Ising model on the trellis lattice, with J₁, J₂, J₂′, J₃ and h

The infinite trellis lattice has sites (0,0), (0,1), repeated with periods (2,0) and (1,2), with metric R² = x² + 3y². Each site has a spin σ = ±1, and H = Σ J σᵢσⱼ − Σ h σᵢ, counting each pair once, with couplings labelled by symmetry class.

class | R² | example | pairs per site
1 | 3 | (0,0) to (0,1) | 1/2
2 | 4 | (1,−1) to (0,0) | 1
2′ | 4 | (0,0) to (2,0) | 1
3 | 7 | (0,0) to (2,1) | 1

Bound the ground-state energy per site, E₀, for (J₁, J₂, J₂′, J₃, h) = (−6, 3, 2, −1, 6), (5, −3, 4, 3, 11), (5, 1, 3, 1, 10), (6, 2, 3, −1, 15), (4, 4, 4, 4, 13) and (12, 9, 2, −1, 18).

With spatial averages M = ⟨σ⟩ and C = ⟨σᵢσⱼ⟩, the energy per site is E = (1/2)J₁C₁ + J₂C₂ + J₂′C₂′ + J₃C₃ − hM. An inequality that holds in every state of a small cluster can be averaged over all the cluster's symmetry images. That makes it a linear constraint on these moments in any configuration, periodic or not. Below, a, b, c, … are the values on a cluster's sites, in order, and brackets give the classes of their pairs. Each step adds a constraint that the last optimum violates, and minimizes E again. The steps were picked from a wider search, with the final certificate known.

For (−6, 3, 2, −1, 6), E = −6M − 3C₁ + 3C₂ + 2C₂′ − C₃. Term by term, E ≥ −15 at the moments (M, C₁, C₂, C₂′, C₃) = (1, 1, −1, −1, 1).
On the pair a (1,−1), b (0,0) [in class 2], L₁ = ⟨(1−a)(1−b)⟩ = 1 − 2M + C₂ ≥ 0. It was −2 at the last optimum; now linear programming gives E ≥ −9 at (1, 1, 1, −1, 1).
On the right triangle a (0,0), b (2,0), c (0,1) [ac in class 1; ab in 2′; bc in 3], ⟨(a+b−c)²⟩ = 3 − 2C₁ + 2C₂′ − 2C₃ ≥ 1, as the sum is odd, so L₂ = 1 − C₁ + C₂′ − C₃ ≥ 0. It was −2; now E ≥ −7 at (1, 1, 1, −1, −1).
On (0,0), (2,1) [in class 3], L₃ = ⟨(1−a)(1−b)⟩ = 1 − 2M + C₃ ≥ 0. It was −2, but (0, 1, −1, −1, −1) still reaches −7.
On (1,−1), (0,0), (2,0) [ab, ac in 2; bc in 2′], (a+b+c)² ≥ 1 gives L₄ = 1 + 2C₂ + C₂′ ≥ 0. It was −2; now E ≥ −19/3 at (1/3, 1, −1/3, −1/3, −1/3).
The certificate is E + 19/3 = (7/3)L₁ + (5/3)L₂ + (2/3)L₃ + (1/3)L₄ + (4/3)(1 − C₁), in which no term is negative. From above, a search of periodic cells suggests σ = −1 only where x ≡ 0 mod 3 (6-site cell). Per cell 0 of 3, 4 of 6, 4 of 6 and 4 of 6 pairs are antiparallel, which matches the optimum, so E₀ = −19/3.
Relative to the ordering energy (a uniformly random configuration’s energy minus this one’s), 19/3, the gap went 137%, 42%, 11%, 11%, 0, and dropping one constraint reopens it to 74% (L₁), 42% (L₂), 11% (L₃) or 11% (L₄). For general couplings the multipliers are (J₂ − 2J₂′ − 2J₃ + h)/3 on L₁, (4J₂′ + h − 2J₂ − 2J₃)/6 on L₂, (4J₂′ + 4J₃ + h − 2J₂)/6 on L₃, (2J₂ + 2J₂′ + 2J₃ − h)/6 on L₄ and (2J₂ + 2J₃ − 3J₁ − 4J₂′ − h)/6 on (1 − C₁). Varying h alone, the proof holds for 2 ≤ h ≤ 8. Below 2 the structure is beaten by σ = −1 only where x ≡ 0 mod 2 (4-site cell), with moments (0, 1, −1, 1, 1). Above 8 it is beaten by σ = +1 everywhere, with moments (1, 1, 1, 1, 1).

For (5, −3, 4, 3, 11), E = −11M + (5/2)C₁ − 3C₂ + 4C₂′ + 3C₃. With L₁ to L₄, E ≥ −35/2 at (1, −1, 1, −1, 1).
On (0,0), (2,0) [in class 2′], L₅ = ⟨(1−a)(1−b)⟩ = 1 − 2M + C₂′ ≥ 0. It was −2; now E ≥ −25/2 at (0, −1, 1, −1, −1).
On the sites of L₄, (b+c−a)² ≥ 1 gives L₆ = 1 − 2C₂ + C₂′ ≥ 0. It was −2; now E ≥ −19/2 at (1, −1, 1, 1, 1).
On (0,0), (0,1) [in class 1], L₇ = ⟨(1−a)(1−b)⟩ = 1 − 2M + C₁ ≥ 0. It was −2, but (0, −1, 0, −1, −1) still reaches −19/2.
On the sites of L₂, (a+b+c)² ≥ 1 gives L₈ = 1 + C₁ + C₂′ + C₃ ≥ 0. It was −2; now E ≥ −47/6 at (1/3, −1/3, 1/3, −1/3, −1/3).
On the rectangle a (0,0), b (2,0), c (0,1), d (2,1) [ac, bd in 1; ab, cd in 2′; ad, bc in 3], ⟨(a+b+c+d−1)²⟩ = 5 − 8M + 4C₁ + 4C₂′ + 4C₃ ≥ 1, so L₉ = 1 − 2M + C₁ + C₂′ + C₃ ≥ 0. It was −2/3; now E ≥ −7 at (1/2, 0, 1/2, 0, 0).
The certificate is E + 7 = (7/4)L₃ + (5/4)L₅ + (3/2)L₆ + (5/4)L₇ + (5/4)L₉. Take σ = −1 only at (1,−1), (0,0), with periods (4,0), (2,4) (8-site cell). Per cell 2 of 4, 2 of 8, 4 of 8 and 4 of 8 pairs are antiparallel, which matches the optimum, so E₀ = −7.
Relative to the ordering energy, 7, the gap went 150%, 79%, 36%, 36%, 12%, 0, and dropping one constraint reopens it to 50% (L₃), 12% (L₅), 21% (L₆), 36% (L₇) or 12% (L₉). As C₁ = −(1/2)L₃ − (1/2)L₅ + (1/2)L₇ + (1/2)L₉, any configuration within ε of E₀ has −(2/5)ε ≤ C₁ ≤ (2/5)ε.

For (5, 1, 3, 1, 10), E = −10M + (5/2)C₁ + C₂ + 3C₂′ + C₃. With L₁ to L₉, E ≥ −31/6 at (1/3, −1/3, −1/3, −1/3, 1/3).
The certificate is E + 31/6 = (2/3)L₁ + (1/6)L₄ + (11/6)L₅ + (3/2)L₇ + L₉. Take σ = −1 only where 2x − y ≡ 0, 1 mod 6 (6-site cell). Per cell 2 of 3, 4 of 6, 4 of 6 and 2 of 6 pairs are antiparallel, which matches the optimum, so E₀ = −31/6.
Relative to the ordering energy, 31/6, dropping one constraint reopens the gap to 6.5% (L₁), 6.5% (L₄), 19% (L₅), 45% (L₇) or 13% (L₉). For general couplings the multipliers are (J₂ + 2J₃ + h − J₁ − 2J₂′)/3 on L₁, (J₁ + 2J₂ + 2J₂′ − 2J₃ − h)/6 on L₄, (4J₂′ + h − J₁ − 2J₂ − 4J₃)/6 on L₅, (J₁ − 2J₃)/2 on L₇ and J₃ on L₉. Varying h alone, the proof holds for 8 ≤ h ≤ 11. Below 8 the structure is beaten by σ = −1 only where 2x − y ≡ 0, 3 mod 8 (4-site cell), with moments (0, −1, 0, −1, 1). Above 11 it is beaten by σ = −1 only where 2x − y ≡ 0 mod 8 (4-site cell), with moments (1/2, 0, 0, 0, 0).

For (6, 2, 3, −1, 15), E = −15M + 3C₁ + 2C₂ + 3C₂′ − C₃. With L₁ to L₉, E ≥ −26/3 at (1/3, −1/3, −1/3, −1/3, 1).
On a (0,0), b (0,1), c (2,1), d (−1,2), e (1,2), add these lines, whose means follow the arrows:
  −(b + c + d + e) → −4M
  2ce + bd + be → 4C₂
  bc + de → 2C₂′
  −2ac → −2C₃
  ad − ae → 0, in a further class 5, with R² = 13
Over 2⁵ states the least sum is −4, so L₁₀ = 2 − 2M + 2C₂ + C₂′ − C₃ ≥ 0. It was −2/3; now E ≥ −17/2 at (1/2, 0, 0, 0, 1).
The certificate is E + 17/2 = (3/2)L₁ + (11/4)L₅ + 3L₇ + (1/4)L₁₀ + (3/4)(1 − C₃). Take σ = −1 only at (0,0), (2,1), with periods (4,0), (2,4) (8-site cell). Per cell 2 of 4, 4 of 8, 4 of 8 and 0 of 8 pairs are antiparallel, which matches the optimum, so E₀ = −17/2.
Relative to the ordering energy, 17/2, the gap went 2.0%, 0, and dropping one constraint reopens it to 18% (L₁), 14% (L₅), 65% (L₇) or 2.0% (L₁₀). The simpler choice of σ = +1 everywhere has moments (1, 1, 1, 1, 1), so the certificate's nonzero term is L₁₀ = 2, and it lies (1/4)·2 = 1/2 above the lower bound.

For (4, 4, 4, 4, 13), E = −13M + 2C₁ + 4C₂ + 4C₂′ + 4C₃. With L₁ to L₁₀, E ≥ −23/3 at (1/3, 1/3, −1/3, −1/3, −1/3).
On the sites of L₁₀, add:
  −(a + d) − 2(b + c + e) → −8M
  ab → C₁
  2(be + ce) + bd → 5C₂
  2bc + de → 3C₂′
  2ac → 2C₃
  ae − ad → 0, in class 5
Over 2⁵ states the least sum is −5, so L₁₁ = 5 − 8M + C₁ + 5C₂ + 3C₂′ + 2C₃ ≥ 0. It was −2/3; now E ≥ −36/5 at (2/5, 1/5, −1/5, −1/5, −1/5).
On a (0,0), b (2,0), c (0,1), d (2,1), e (−1,2), f (1,2), add:
  −(a + e) − 2(b + c + d + f) → −10M
  bd → C₁
  ce + cf + df → 3C₂
  ab + cd + ef → 3C₂′
  ad + bc → 2C₃
  bf − ae → 0, in class 5
Over 2⁶ states the least sum is −5, so L₁₂ = 5 − 10M + C₁ + 3C₂ + 3C₂′ + 2C₃ ≥ 0. It was −2/5; now E ≥ −7 at (1/3, 0, −1/3, 0, −1/3).
The certificate is E + 7 = L₃ + L₉ + (1/2)L₁₁ + (1/2)L₁₂. Take σ = −1 only where 2x − 11y ≡ 0, 1, 4, 5, 21, 24, 29, 32 mod 48 (24-site cell). Per cell 6 of 12, 16 of 24, 12 of 24 and 16 of 24 pairs are antiparallel, which matches the optimum, so E₀ = −7.
Relative to the ordering energy, 7, the gap went 9.5%, 2.9%, 0, and dropping one constraint reopens it to 9.5% (L₃), 7.5% (L₉), 3.6% (L₁₁) or 2.9% (L₁₂). The simpler choice of σ = −1 only where 2x − y ≡ 0 mod 8 (4-site cell) has moments (1/2, 0, 0, 0, 0), so the certificate's nonzero term is L₁₁ = 1, and it lies (1/2)·1 = 1/2 above the lower bound.

For (12, 9, 2, −1, 18), E = −18M + 6C₁ + 9C₂ + 2C₂′ − C₃. With L₁ to L₁₂, E ≥ −14 at (0, −1, −1, 1, 1).
On the sites of L₂, (a−b+c)² ≥ 1 gives L₁₃ = 1 + C₁ − C₂′ − C₃ ≥ 0. It was −2; now E ≥ −25/2 at (1/4, −1/2, −1/2, 0, 1/2).
On the sites of L₁₀, add:
  −(a + b + d + e) → −4M
  ab → C₁
  2ce + bd + be → 4C₂
  de → C₂′
  −2ac → −2C₃
  ad − ae → 0, in class 5
Over 2⁵ states the least sum is −4, so L₁₄ = 4 − 4M + C₁ + 4C₂ + C₂′ − 2C₃ ≥ 0. It was −1/2; now E ≥ −62/5 at (1/5, −3/5, −3/5, 1/5, 1/5).
On a (1,−1), b (−2,0), c (0,0), d (2,0), e (4,0), f (−2,1), g (0,1), k (2,1), l (4,1), m (−1,2), o (1,2), p (3,2), r (1,3), add:
  −(f + l) − 2(a + c + d) − 3(g + k + m + p) − 4o → −24M
  4(cg + dk) + bf + el → 10C₁
  4(gm + go + ko + kp) + 2(ac + ad + fm + lp) → 24C₂
  2(mo + op) − (bc + de) − 2cd → 0, in class 2′
  −(bg + cf + dl + ek + mr + pr) − 3(ck + dg) → −12C₃
  gp + km − (ab + ae) → 0, in a further class 4, with R² = 12
  cm + dp − (gr + kr) → 0, in class 5
  2mp − (fk + gl) → 0, in a further class 6, with R² = 16
Over 2¹³ states the least sum is −26, so L₁₅ = 13 − 12M + 5C₁ + 12C₂ − 6C₃ ≥ 0. It was −4/5; now E ≥ −86/7 at (1/7, −5/7, −5/7, 3/7, −1/7).
The certificate is E + 86/7 = 3L₁ + (15/7)L₄ + (36/7)L₇ + (1/7)L₁₃ + (1/7)L₁₅. Take σ = −1 only where 12x + y ≡ 0, 2, 5, 9, 10, 15, 16, 20, 23, 25, 26, 29 mod 30 (30-site cell). Per cell 12 of 15, 24 of 30, 12 of 30 and 14 of 30 pairs are antiparallel, and the moments are (1/5, −3/5, −3/5, 1/5, 1/15), so −86/7 ≤ E₀ ≤ −184/15. The gap, (1/7)·(2/15) = 2/105, comes from L₁₃ = 2/15. The search did not close it.
Relative to the ordering energy, 184/15, the gap went 14%, 1.9%, 1.1%, 0.16%, and dropping one constraint widens it to 5.8% (L₁), 3.8% (L₄), 7.6% (L₇), 0.54% (L₁₃) or 1.1% (L₁₅). The simpler choice of σ = −1 only where y ≡ 1 mod 2 (2-site cell) has moments (0, −1, −1, 1, −1), so the certificate's nonzero term is L₁₅ = 2, and it lies (1/7)·2 = 2/7 above the lower bound.

The searches whose results were kept took 1 s.